A Schur complement for the transverse-field Ising model on two triangles that share a side

The bonds ⟨ij⟩ are 1–2, 1–3, 2–3, 2–4, 3–4. With Pauli matrices, H = Σ J ZᵢZⱼ − Σ h Xᵢ. Enclose the lowest eigenvalue E₀ for
  (a) J = −1 on 2–3 and −3 elsewhere; h = 1 on sites 1, 4 and 2 elsewhere
  (b) J = −1; h = 1 on sites 1, 4 and 2 elsewhere
  (c) J = 1; h = 4

Bounds, including intermediate ones, are rounded outwards (lower ones down, upper ones up). Percentages come from the rounded numbers as printed.

(a) No off-diagonal element is positive, so by Perron–Frobenius some ground state is nonnegative and has every symmetry. Up to the site permutations (1 4) and (2 3), and flipping all spins, the amplitudes (with their weights) are ψ₁ on ↑↑↑↑ (2), ψ₂ on ↓↑↑↑ (4), ψ₃ on ↑↓↑↑ (4), ψ₄ on ↓↓↑↑ (4), ψ₅ on ↓↑↑↓ (2). The weight w counts the configurations that share an amplitude. H is symmetric for the squared norm Σ wψ², and ⟨H⟩ = Σ wψ(Hψ)/Σ wψ². On the amplitudes, H acts as
  (Hψ)₁ = −13ψ₁ − 2ψ₂ − 4ψ₃
  (Hψ)₂ = −ψ₁ − ψ₂ − 4ψ₄ − ψ₅
  (Hψ)₃ = −2ψ₁ + ψ₃ − 2ψ₄ − 2ψ₅
  (Hψ)₄ = −4ψ₂ − 2ψ₃ + ψ₄
  (Hψ)₅ = −2ψ₂ − 4ψ₃ + 11ψ₅

Single out ψ₁, which has the lowest diagonal entry. Call its index a, and write Hₐₖ for the coefficient of ψₖ in (Hψ)ₐ. The block Q of the other amplitudes has no positive off-diagonal element. So for any positive vector u, it exceeds the diagonal matrix of the ratios dₖ = (Qu)ₖ/uₖ by a sum of squares. Eliminating those amplitudes then proves H ≥ E, if E is below every dₖ and Σₖ HₐₖHₖₐ/(dₖ − E) ≤ Hₐₐ − E. With u = (1, …, 1) the ratios are −6, −3, −5, 5, and E = −13.98 passes:
  2/(−6 + 13.98) + 8/(−3 + 13.98) ≤ 0.9793 ≤ −13 + 13.98 = 0.98.

With u = (2, 2, 1, 1) the ratios are −7/2, −1, −11, −1, and E = −13.82 passes:
  2/(−7/2 + 13.82) + 8/(−1 + 13.82) ≤ 0.8179 ≤ −13 + 13.82 = 0.82.

For an upper bound, ψ = (21, 2, 3, 1, 1) has Hψ = (−289, −28, −43, −13, −5) and ⟨H⟩ = (−12138 − 224 − 516 − 52 − 10)/(882 + 16 + 36 + 4 + 2) = −647/47 ≤ −13.7659. Second-order perturbation theory, Hₐₐ − Σₖ HₐₖHₖₐ/(Hₖₖ − Hₐₐ), gives −13 − 1/6 − 4/7 ≈ −13.738, provably too high.

Hence −13.82 ≤ E₀ ≤ −13.7659, a gap of 7.1% of the trial energy's depth below the best unsymmetrized configuration (at −13). Numerically (uncertified) E₀ ≈ −13.7730, so the lower bound has 87% of the slack.

(b) Now
  (Hψ)₁ = −5ψ₁ − 2ψ₂ − 4ψ₃
  (Hψ)₂ = −ψ₁ − ψ₂ − 4ψ₄ − ψ₅
  (Hψ)₃ = −2ψ₁ + ψ₃ − 2ψ₄ − 2ψ₅
  (Hψ)₄ = −4ψ₂ − 2ψ₃ + ψ₄
  (Hψ)₅ = −2ψ₂ − 4ψ₃ + 3ψ₅

Single out ψ₁. With u = (1, …, 1) the ratios are −6, −3, −5, −3, and E = −7.8 passes:
  2/(−6 + 7.8) + 8/(−3 + 7.8) ≤ 2.7778 ≤ −5 + 7.8 = 2.8.

With u = (4, 4, 3, 3) the ratios are −19/4, −2, −7, −5, and E = −7.3 passes:
  2/(−19/4 + 7.3) + 8/(−2 + 7.3) ≤ 2.2938 ≤ −5 + 7.3 = 2.3.

For an upper bound, ψ = (19, 7, 7, 5, 4) has Hψ = (−137, −50, −49, −37, −30) and ⟨H⟩ = (−5206 − 1400 − 1372 − 740 − 240)/(722 + 196 + 196 + 100 + 32) = −4479/623 ≤ −7.1894. Second-order perturbation theory gives −5 − 1/2 − 4/3 ≈ −6.833, provably too high.

Hence −7.3 ≤ E₀ ≤ −7.1894, a gap of 5.1% of the trial energy's depth below the best unsymmetrized configuration (at −5). Numerically E₀ ≈ −7.1904, so the lower bound has over 99% of the slack.

(c) Now
  (Hψ)₁ = 5ψ₁ − 8ψ₂ − 8ψ₃
  (Hψ)₂ = −4ψ₁ + ψ₂ − 8ψ₄ − 4ψ₅
  (Hψ)₃ = −4ψ₁ − ψ₃ − 8ψ₄ − 4ψ₅
  (Hψ)₄ = −8ψ₂ − 8ψ₃ − ψ₄
  (Hψ)₅ = −8ψ₂ − 8ψ₃ − 3ψ₅

Single out ψ₅. With u = (7, 8, 9, 9) the ratios are −101/7, −23/2, −109/9, −145/9, and E = −16.55 passes:
  32/(−23/2 + 16.55) + 32/(−109/9 + 16.55) ≤ 13.5457 ≤ −3 + 16.55 = 13.55.

For an upper bound, ψ = (5, 6, 7, 7, 8) has Hψ = (−79, −102, −115, −111, −128) and ⟨H⟩ = (−790 − 2448 − 3220 − 3108 − 2048)/(50 + 144 + 196 + 196 + 128) = −5807/357 ≤ −16.2661. Second-order perturbation theory gives −3 − 8 − 16 = −27, provably too low.

Hence −16.55 ≤ E₀ ≤ −16.2661, a gap of 2.1% of the trial energy's depth below the best unsymmetrized configuration (at −3). Numerically E₀ ≈ −16.2728, so the lower bound has 98% of the slack.